A lower bound worked in full for formaldazine (H₂CNNCH₂), (4e, 4o)

The model geometry is C2, with these bond lengths in Å: C1–N1, C2–N2 1.26; N1–N2 1.27; C1–H1, C2–H3 1.09; C1–H2, C2–H4 1.08. Angles: N2–N1–C1 132°, H1–C1–N1 124°, H2–C1–N1 118°. Dihedrals: C2–N2–N1–C1 102°, N2–N1–C1–H1 −10°, H2–C1–N1–N2 169°. H is the Coulomb Hamiltonian of 4 electrons in the 4 natural orbitals of a ¹A CASSCF/cc-pVDZ solution, with 13 inner orbitals (7 a, 6 b) kept full.

Orbitals (C2 labels; main atomic weights):
1 (a): π(C–N); N 2p 49%, C 2p 49%
2 (b): π(C–N); C 2p 50%, N 2p 48%
3 (a): π*(C–N, N–N); C 2p 51%, N 2p 48%
4 (b): π*(C–N, N–N); C 2p 50%, N 2p 49%

With E_pq = Σ_σ a†_pσ a_qσ, and leaving out the constant energy of the nuclei and inner orbitals, H = Σ h_pq E_pq + ½ Σ (pq|rs)(E_pq E_rs − δ_qr E_ps). The integrals below, rounded to whole millihartrees (mEh), define this finite model, whose lower bounds say nothing about the continuum. Those not related to them by permutation symmetry are zero.
h₁₁ = −1418, h₂₂ = −1404, h₃₃ = −1107, h₄₄ = −1094, h₁₃ = −138, h₂₄ = 136
(11|11) = 371, (22|22) = 369, (33|33) = 393, (44|44) = 397, (11|22) = 366, (11|33) = 375, (11|44) = 374, (22|33) = 371, (22|44) = 375, (33|44) = 389
(12|12) = 124, (13|13) = 88, (14|14) = 65, (23|23) = 65, (24|24) = 91, (34|34) = 131
(11|13) = 43, (11|24) = −40, (12|14) = 15, (12|23) = −19, (12|34) = −122, (13|22) = 38, (13|24) = −86, (13|33) = 46, (13|44) = 44, (14|23) = −64, (14|34) = −15, (22|24) = −42, (23|34) = 19, (24|33) = −42, (24|44) = −48

Enclose its lowest singlet energy E by a trial state and a certificate short enough to check.

Energy bounds are rounded outwards (lower ones down, upper ones up), and floors on eigenvalues and the certificate's constant are rounded down. Gaps come from the printed energies.

The determinant Φ with occupations |2200⟩ has E₀ = 2h₁₁ + 2h₂₂ + (11|11) + (22|22) + 4(11|22) − 2(12|12) = −3688. These orthogonal functions have its spin:
E₃₁E₄₂Φ, with squared norm 4 and coupling to Φ 4(13|24) − 2(14|23) = −216
E₃₂²Φ/2, with coupling to Φ (23|23) = 65, lies −2h₂₂ + 2h₃₃ − (22|22) + (33|33) − 4(11|22) + 4(11|33) + 2(12|12) − 2(13|13) = 726 above it
E₄₁²Φ/2, with coupling to Φ (14|14) = 65
E₄₂²Φ/2, with coupling to Φ (24|24) = 91
E₃₁²Φ/2, with coupling to Φ (13|13) = 88
On Φ and these, H − E₀ has the lower triangle [0; −216, 3606; 65, 372, 726; 65, 372, 0, 776; 91, −100, 131, 124, 798; 88, −100, 124, 131, 0, 782]. The coefficients 1, 0.07, −0.1, −0.09, −0.07, −0.07 give E ≤ −3688 − 42.1952/1.0475 ≤ −3728.28. Full CI, which is numerically exact, gives E ≤ −3753.585, so the correlation energy E₀ − E is 65.585 mEh.

On 4 electrons, H is a sum over pairs of K = (h + h′)/3 + v, where h and h′ act on the pair's two electrons and v is their repulsion. A singlet has on average 3 singlet and 3 triplet pairs. Each costs at least K's lowest eigenvalue for its spin (the D condition). The normalized pair 11 has 2×(−1418)/3 + 371 = −574.3, and 12 has (−1418 − 1404)/3 + 366 ± 124. Here are K's blocks, as rounded lower triangles, each with a floor on its eigenvalues that was proved by exact elimination.
Singlet 11, 13, 22, 24, 33, 44: [−574.3; −4.2, −378.7; 124.0, −26.9, −567.0; 21.2, −186.0, 4.7, −366.7; 88.0, 0, 65.0, 26.9, −345.0; 65.0, −21.2, 91.0, −3.8, 131.0, −332.3] ≥ −699.4
Singlet 12, 14, 23, 34: [−450.7; 20.3, −398.3; −27.0, −208.0, −401.0; −150.0, −17.0, 22.3, −213.7] ≥ −607.9
Triplet 12, 14, 23, 34: [−698.7; −9.7, −528.3; −11.0, −36.0, −531.0; −22.0, 13.0, 15.7, −475.7] ≥ −702.1
Triplet 13, 24: [−554.7; −58.0, −548.7] ≥ −609.8
So E ≥ −3×699.4 − 3×702.1 = −4204.5, a gap of 688% of the correlation energy.

Holes give the Q condition. The full shell has the Fock elements F₁₁ = −1418 + 371 + 2×366 − 124 + 2×375 − 88 + 2×374 − 65 = 906, F₂₂ = −1404 + 369 + 2×366 − 124 + 2×371 − 65 + 2×375 − 91 = 909, F₃₃ = −1107 + 393 + 2×375 − 88 + 2×371 − 65 + 2×389 − 131 = 1272, F₄₄ = −1094 + 397 + 2×374 − 65 + 2×375 − 91 + 2×389 − 131 = 1292, F₁₃ = 149 and F₂₄ = −152, and the energy tr(h + F) = −644. Its 4 holes have −F for h and the same repulsion, and form 3 singlet and 3 triplet pairs.
Singlet 11, 13, 22, 24, 33, 44: [−233.0; −9.4, −263.0; 124.0, −26.9, −237.0; 21.2, −186.0, 12.3, −267.7; 88.0, −5.2, 65.0, 26.9, −455.0; 65.0, −21.2, 91.0, 3.8, 131.0, −464.3] ≥ −595.7
Singlet 12, 14, 23, 34: [−115.0; 25.7, −293.7; −30.7, −208.0, −291.0; −150.0, −20.7, 27.7, −334.7] ≥ −500.6
Triplet 12, 14, 23, 34: [−363.0; −4.3, −423.7; −7.3, −36.0, −421.0; −22.0, 9.3, 10.3, −596.7] ≥ −600.0
Triplet 13, 24: [−439.0; −58.0, −449.7] ≥ −502.6
So E ≥ −644 − 3×595.7 − 3×600.0 = −4231.1, a gap of 728%.

Subtracting squares first does better. Let γ_pq = ⟨E_pq⟩ and Γ_pq,rs = Σ_στ ⟨a†_pσ a†_qτ a_sτ a_rσ⟩ = Γ_qp,sr = Γ_rs,pq in a real state, so that ⟨H⟩ = Σ h_pq γ_pq + ½ Σ (pr|qs) Γ_pq,rs. ‖B‖² is ⟨B†B⟩ summed over any spin components, and P†_pq = a†_p↑a†_q↓ + a†_q↑a†_p↓ (one term if p = q).
s₁ = ‖P†₁₂ − 0.3P†₂₃ + 0.26P†₁₄ − 0.22P†₃₄‖² = 2.412 − 1.0676γ₁₁ − 1.09γ₂₂ − 0.1384γ₃₃ − 0.116γ₄₄ + 0.7144γ₁₃ − 0.652γ₂₄ + Γ₁₂,₁₂ + Γ₁₂,₂₁ + 0.0676Γ₁₄,₁₄ + 0.0676Γ₁₄,₄₁ + 0.09Γ₂₃,₂₃ + 0.09Γ₂₃,₃₂ + 0.0484Γ₃₄,₃₄ + 0.0484Γ₃₄,₄₃ + 0.52Γ₁₂,₁₄ − 0.6Γ₁₂,₂₃ − 0.6Γ₁₂,₃₂ − 0.44Γ₁₂,₃₄ + 0.52Γ₁₂,₄₁ − 0.44Γ₁₂,₄₃ − 0.156Γ₁₄,₂₃ − 0.156Γ₁₄,₃₂ − 0.1144Γ₁₄,₃₄ − 0.1144Γ₁₄,₄₃ + 0.132Γ₂₃,₃₄ + 0.132Γ₂₃,₄₃
s₂ = ‖P†₁₁ + 0.95P†₂₂ + 0.22P†₃₃ + 0.21P†₄₄‖² = 1.995 − γ₁₁ − 0.9025γ₂₂ − 0.0484γ₃₃ − 0.0441γ₄₄ + 0.5Γ₁₁,₁₁ + 0.45125Γ₂₂,₂₂ + 0.0242Γ₃₃,₃₃ + 0.02205Γ₄₄,₄₄ + 0.95Γ₁₁,₂₂ + 0.22Γ₁₁,₃₃ + 0.21Γ₁₁,₄₄ + 0.209Γ₂₂,₃₃ + 0.1995Γ₂₂,₄₄ + 0.0462Γ₃₃,₄₄
s₃ = ‖E₂₄ − 0.85E₁₃ + 0.27E₄₂ − 0.26E₃₁‖² = 0.0676γ₁₁ + 0.0729γ₂₂ + 0.7225γ₃₃ + γ₄₄ + 0.7901Γ₁₃,₃₁ + 1.0729Γ₂₄,₄₂ + 0.442Γ₁₁,₃₃ − 0.979Γ₁₂,₃₄ − 1.8404Γ₁₄,₃₂ + 0.54Γ₂₂,₄₄
s₄ = ‖P†₁₃ − 0.75P†₂₄ − 0.37P†₂₂‖² = 3.2619 − γ₁₁ − 0.6994γ₂₂ − γ₃₃ − 0.5625γ₄₄ − 0.555γ₂₄ + Γ₁₃,₁₃ + Γ₁₃,₃₁ + 0.06845Γ₂₂,₂₂ + 0.5625Γ₂₄,₂₄ + 0.5625Γ₂₄,₄₂ − 0.74Γ₁₃,₂₂ − 1.5Γ₁₃,₂₄ − 1.5Γ₁₃,₄₂ + 0.555Γ₂₂,₂₄
s₅ = ‖P†₂₃ − 0.99P†₁₄ + 0.54P†₁₂ − 0.09P†₃₄‖² = 4.5596 − 1.2717γ₁₁ − 1.2916γ₂₂ − 1.0081γ₃₃ − 0.9882γ₄₄ − 1.2582γ₁₃ + 1.2492γ₂₄ + 0.2916Γ₁₂,₁₂ + 0.2916Γ₁₂,₂₁ + 0.9801Γ₁₄,₁₄ + 0.9801Γ₁₄,₄₁ + Γ₂₃,₂₃ + Γ₂₃,₃₂ + 0.0081Γ₃₄,₃₄ + 0.0081Γ₃₄,₄₃ − 1.0692Γ₁₂,₁₄ + 1.08Γ₁₂,₂₃ + 1.08Γ₁₂,₃₂ − 0.0972Γ₁₂,₃₄ − 1.0692Γ₁₂,₄₁ − 0.0972Γ₁₂,₄₃ − 1.98Γ₁₄,₂₃ − 1.98Γ₁₄,₃₂ + 0.1782Γ₁₄,₃₄ + 0.1782Γ₁₄,₄₃ − 0.18Γ₂₃,₃₄ − 0.18Γ₂₃,₄₃
s₆ = ‖E₂₃ − 0.99E₁₄ + 0.13E₃₂ − 0.13E₄₁‖² = 0.0169γ₁₁ + 0.0169γ₂₂ + γ₃₃ + 0.9801γ₄₄ + 0.997Γ₁₄,₄₁ + 1.0169Γ₂₃,₃₂ + 0.2574Γ₁₁,₄₄ − 0.5174Γ₁₂,₄₃ − 2.0138Γ₁₃,₄₂ + 0.26Γ₂₂,₃₃
s₇ = ‖P†₂₄ − 0.99P†₁₃ + 0.28P†₁₁‖² = 4.0386 − 1.0585γ₁₁ − γ₂₂ − 0.9801γ₃₃ − γ₄₄ + 0.5544γ₁₃ + 0.0392Γ₁₁,₁₁ + 0.9801Γ₁₃,₁₃ + 0.9801Γ₁₃,₃₁ + Γ₂₄,₂₄ + Γ₂₄,₄₂ − 0.5544Γ₁₁,₁₃ + 0.56Γ₁₁,₂₄ − 1.98Γ₁₃,₂₄ − 1.98Γ₁₃,₄₂

In ⟨H⟩ − 110.1s₁ − 123.9s₂ − 67s₃ − 43.3s₄ − 29s₅ − 42s₆ − 39.4s₇, these coefficients change:
constant: −2.412×110.1 − 1.995×123.9 − 3.2619×43.3 − 4.5596×29 − 4.0386×39.4 ≥ −945.34
γ₁₁: −1418 + 1.0676×110.1 + 123.9 − 0.0676×67 + 43.3 + 1.2717×29 − 0.0169×42 + 1.0585×39.4 ≈ −1059.91
γ₂₂: −1404 + 1.09×110.1 + 0.9025×123.9 − 0.0729×67 + 0.6994×43.3 + 1.2916×29 − 0.0169×42 + 39.4 ≈ −1070.62
γ₃₃: −1107 + 0.1384×110.1 + 0.0484×123.9 − 0.7225×67 + 43.3 + 1.0081×29 − 42 + 0.9801×39.4 ≈ −1065.02
γ₄₄: −1094 + 0.116×110.1 + 0.0441×123.9 − 67 + 0.5625×43.3 + 0.9882×29 − 0.9801×42 + 39.4 ≈ −1091.51
γ₁₃: −276 − 0.7144×110.1 + 1.2582×29 − 0.5544×39.4 ≈ −340.01
γ₂₄: 272 + 0.652×110.1 + 0.555×43.3 − 1.2492×29 ≈ 331.59
Γ₁₁,₁₁: 185.5 − 0.5×123.9 − 0.0392×39.4 ≈ 122.01
Γ₁₂,₁₂: 366 − 110.1 − 0.2916×29 ≈ 247.44
Γ₁₂,₂₁: 124 − 110.1 − 0.2916×29 ≈ 5.44
Γ₁₃,₁₃: 375 − 43.3 − 0.9801×39.4 ≈ 293.08
Γ₁₃,₃₁: 88 − 0.7901×67 − 43.3 − 0.9801×39.4 ≈ −46.85
Γ₁₄,₁₄: 374 − 0.0676×110.1 − 0.9801×29 ≈ 338.13
Γ₁₄,₄₁: 65 − 0.0676×110.1 − 0.9801×29 − 0.997×42 ≈ −12.74
Γ₂₂,₂₂: 184.5 − 0.45125×123.9 − 0.06845×43.3 ≈ 125.63
Γ₂₃,₂₃: 371 − 0.09×110.1 − 29 ≈ 332.09
Γ₂₃,₃₂: 65 − 0.09×110.1 − 29 − 1.0169×42 ≈ −16.62
Γ₂₄,₂₄: 375 − 0.5625×43.3 − 39.4 ≈ 311.24
Γ₂₄,₄₂: 91 − 1.0729×67 − 0.5625×43.3 − 39.4 ≈ −44.64
Γ₃₃,₃₃: 196.5 − 0.0242×123.9 ≈ 193.5
Γ₃₄,₃₄: 389 − 0.0484×110.1 − 0.0081×29 ≈ 383.44
Γ₃₄,₄₃: 131 − 0.0484×110.1 − 0.0081×29 ≈ 125.44
Γ₄₄,₄₄: 198.5 − 0.02205×123.9 ≈ 195.77
Γ₁₁,₁₃: 86 + 0.5544×39.4 ≈ 107.84
Γ₁₁,₂₂: 124 − 0.95×123.9 ≈ 6.3
Γ₁₁,₂₄: 30 − 0.56×39.4 ≈ 7.94
Γ₁₁,₃₃: 88 − 0.22×123.9 − 0.442×67 ≈ 31.13
Γ₁₁,₄₄: 65 − 0.21×123.9 − 0.2574×42 ≈ 28.17
Γ₁₂,₁₄: −80 − 0.52×110.1 + 1.0692×29 ≈ −106.25
Γ₁₂,₂₃: −38 + 0.6×110.1 − 1.08×29 = −3.26
Γ₁₂,₃₂: 76 + 0.6×110.1 − 1.08×29 = 110.74
Γ₁₂,₃₄: −172 + 0.44×110.1 + 0.979×67 + 0.0972×29 ≈ −55.14
Γ₁₂,₄₁: 30 − 0.52×110.1 + 1.0692×29 ≈ 3.75
Γ₁₂,₄₃: −128 + 0.44×110.1 + 0.0972×29 + 0.5174×42 ≈ −55.01
Γ₁₃,₂₂: −38 + 0.74×43.3 ≈ −5.96
Γ₁₃,₂₄: −244 + 1.5×43.3 + 1.98×39.4 ≈ −101.04
Γ₁₃,₄₂: −128 + 1.5×43.3 + 2.0138×42 + 1.98×39.4 ≈ 99.54
Γ₁₄,₂₃: −244 + 0.156×110.1 + 1.98×29 ≈ −169.4
Γ₁₄,₃₂: −172 + 0.156×110.1 + 1.8404×67 + 1.98×29 ≈ 25.9
Γ₁₄,₃₄: 88 + 0.1144×110.1 − 0.1782×29 ≈ 95.43
Γ₁₄,₄₃: −30 + 0.1144×110.1 − 0.1782×29 ≈ −22.57
Γ₂₂,₂₄: −84 − 0.555×43.3 ≈ −108.03
Γ₂₂,₃₃: 65 − 0.209×123.9 − 0.26×42 ≈ 28.18
Γ₂₂,₄₄: 91 − 0.1995×123.9 − 0.54×67 ≈ 30.1
Γ₂₃,₃₄: 38 − 0.132×110.1 + 0.18×29 ≈ 28.69
Γ₂₃,₄₃: −84 − 0.132×110.1 + 0.18×29 ≈ −93.31
Γ₃₃,₄₄: 131 − 0.0462×123.9 ≈ 125.28
Sharing each, unrounded, among its equal moments gives new integrals, and a new K.
Singlet 11, 13, 22, 24, 33, 44: [−462.60; −3.88, −462.08; 6.30, −4.21, −462.50; 5.61, −0.75, 1.77, −454.11; 31.13, −15.09, 28.18, 26.87, −323.01; 28.17, −21.21, 30.10, 10.27, 125.28, −336.14] ≥ −469.43
Singlet 12, 14, 23, 34: [−457.29; 4.02, −391.75; −2.93, −71.75, −396.41; −55.08, −20.24, 22.95, −209.97] ≥ −469.42
Triplet 12, 14, 23, 34: [−468.18; 0.26, −366.27; −0.33, −97.65, −363.17; −0.07, 2.33, 5.74, −460.85] ≥ −468.19
Triplet 13, 24: [−368.37; −100.29, −364.83] ≥ −466.91
So E ≥ −945.34 − 3×469.43 − 3×468.19 = −3758.20, a gap of 7.0%, and with the short trial state −3758.20 ≤ E ≤ −3728.28.

What each square buys, with the weights optimized afresh each time:
square | E ≥ with those up to it | E ≥ with all but it
s₁ | −3994 | −3986
s₂ | −3812.7 | −3976
s₃ | −3788.6 | −3796.4
s₄ | −3781.0 | −3773.8
s₅ | −3768.3 | −3780.3
s₆ | −3764.7 | −3765.1
s₇ | −3758.1 | −3764.7

A semidefinite program over all squares of aa, a†a† and a†a (DQG) certifies −3753.862 (a gap of 0.42%, in 0.02 s). Adding T1 and T2′, the sums of two squares of cubic operators whose three-electron terms cancel, gives −3753.598 (a gap of 0.020%, in 0.04 s).